A moment bootstrap for the Kondo lattice model on the tetragonal lattice at n = 1/5

Spin-½ electrons move on an infinite three-dimensional lattice. Each site i also has a localized spin ½, labelled i′. The bond vectors, in the lattice basis, are of two types:
  α (in the layers): (1,0,0), (0,1,0), with t = 1
  β (between layers): (0,0,1), with t = 0.5
Each site has six bonds.

  H = −Σ_bonds t T_ij + Σ_sites J_K S_i·S_i′,

with T_ij = Σ_σ (c†_iσ c_jσ + h.c.), n_i = n_i↑ + n_i↓ and S_i the spin at i. Here J_K = 1.5. There are n = 1/5 electrons per site, and e is the ground-state energy per site. Which families of operators raise the lower bound on e most?

Bounds on e are rounded outwards (lower ones down, upper ones up), and a tiny safety margin can shift even round values. Gaps and percentages come from the rounded bounds.

For any operators O_a, the matrix ⟨O_a† O_b⟩ is positive semidefinite. The expectation values (moments) of a ground state averaged over the symmetries of H obey this. So the least energy of all symmetric moments that do, and that have the given density, is a lower bound, which a sum of squares certifies. Sites are named by position, so 100 is the site at (1,0,0). The equation of motion
  [c↑(111), H] = −[c↑(011) + c↑(101) + c↑(121) + c↑(211)] − 0.5 [c↑(110) + c↑(112)] + 0.75(S(111′)·σ c(111))↑
suggests which O to try, with σ the Pauli matrices.

Positive density matrices on single bonds, kept throughout, give e ≥ −1.1579. At that optimum the amplitudes g = ⟨c†_i↑ c_j↑⟩ around the unprimed orbital of a site have Σg² = 6 × 0.099² ≈ 0.059, within Pauli's limit ⟨n↑⟩(1 − ⟨n↑⟩) = 0.100 × 0.900 ≈ 0.090. Operators are taken from windows: those of radius 0 to 2, counted in bonds, around the site 000 hold 1, 7 and 25 sites. Taking as O every c_i and c†_i in the largest window gives −1.0193. That optimum has Σg² = 4 × 0.08567² + 2 × 0.06379² ≈ 0.037. The orbital is empty, spin up, spin down or doubly occupied with probabilities 0.800, 0.100, 0.100 and 0, for which Cauchy–Schwarz allows 0.100(√0.800 + √0)² ≈ 0.080. Adding b_iσ = (2n_i,−σ − 1)c_iσ and S_i′ c_i gives −0.8656. With windows of radius 0, 1 and 2 this bound is −1.1579, −1.0984 and −0.8656.

Upper bounds come from trial states. Uncorrelated sites, filled at random so as to minimize just the on-site terms, have energy −0.225. A Fermi sea among frozen local spins (a net spin of 0.12 per site) gives e ≤ −0.7402. Separate rods holding 1/2 of the bonds, in matrix-product states of bond dimension 50, give e ≤ −0.6494. A gap is the distance from a lower bound to −0.7402, relative to the energy −0.225 + 0.7402 = 0.5152 gained over the uncorrelated sites.

Each round now tries every remaining family and keeps the best. One-site operators fill the window of radius 2, and the others that of radius 1, which has 6 bonds. Here a pair i, j is a bond; a triple i, j, k is any three connected sites; l is two bonds from i; ñ_i = n_i − 1. Adjoints and all spin components are included, and an index may be primed. A ground state also has ⟨[H, O]⟩ = 0, which is tried for number-conserving O of low degree whose equation needs no new moments. Trials above a size limit were skipped. Each entry is the rise of the rounded lower bound, in percent of the distance 0.1254 from −0.8656 to the upper bound, and 0 stands for anything under 0.05.
family | new moments at first | round 1 | round 2 | round 3
{n_i, n_i², S_i S_i′, S_i, c†_i c_j} | 311 | 0 | 0 | 0
{c_i c_i, c_i c_j} | 42 | 0 | 0 | 0
ñ_i c_j | 106 | 0 | 0 | 0
S_i c_j | 302 | 4.6 | kept | kept
c†_i c_j c_j | 105 | 0 | 0.1 | 0
S_i S_j | 58 | 0 | 0 | 0.3
S_i b_j | 302 | 2.2 | 0.1 | not tried
c†_i c_j c_k | 886 | 0 | 0 | not tried
c_i c_l | 36 | 0 | 0 | 0
S_i c_l | 613 | 0 | 0.2 | kept
⟨[H, O]⟩ = 0 | 0 | no equations | 0.1 | 0.1
Most of what S_i b_j offered in round 1 is also supplied by S_i c_j.

In the ladder each row adds to those above it. The last columns are some uncertified means at one optimum. Sums and limits use their unrounded values.
added | moments | largest matrix | seconds for this solve alone | lower bound | gap | S_i·S_i′ | T_ij on α | T_ij on β | Σg² | its Cauchy–Schwarz limit
bonds only | 69 | 10 | <0.1 | −1.1579 | 81% | −0.110 | 0.397 | 0.397 | 0.059 | 0.080
c_i | 88 | 25 | <0.1 | −1.0193 | 54% | −0.138 | 0.343 | 0.255 | 0.037 | 0.080
{b_i, S_i′ c_i} | 202 | 75 | 0.4 | −0.8656 | 24% | −0.073 | 0.325 | 0.210 | 0.032 | 0.089
S_i c_j | 504 | 99 | 1 | −0.8598 | 23% | −0.066 | 0.328 | 0.209 | 0.032 | 0.089
S_i c_l | 1176 | 159 | 10 | −0.8595 | 23% | −0.066 | 0.328 | 0.210 | 0.032 | 0.089
S_i S_j | 1222 | 159 | 10 | −0.8591 | 23% | −0.065 | 0.328 | 0.211 | 0.032 | 0.089

From the bound −0.8591 after round 3, leaving out c_i costs 0.1962; {b_i, S_i′ c_i} costs 0.0891; S_i c_j costs 0.0065; S_i c_l costs 0.0007; S_i S_j costs 0.0004.

The gap 0.1189 of the best bound splits among the terms of H by the difference of their uncertified means:
term | coefficient per site | mean in the bound | in the best trial state | part of the gap
S_i·S_i′ | 1.5 | −0.0649 | −0.0176 | 0.071
T_ij on α bonds | −2 | 0.3281 | 0.3097 | 0.037
T_ij on β bonds | −0.5 | 0.2108 | 0.1886 | 0.011

Result: −0.8591 ≤ e ≤ −0.7402, a gap of 23%.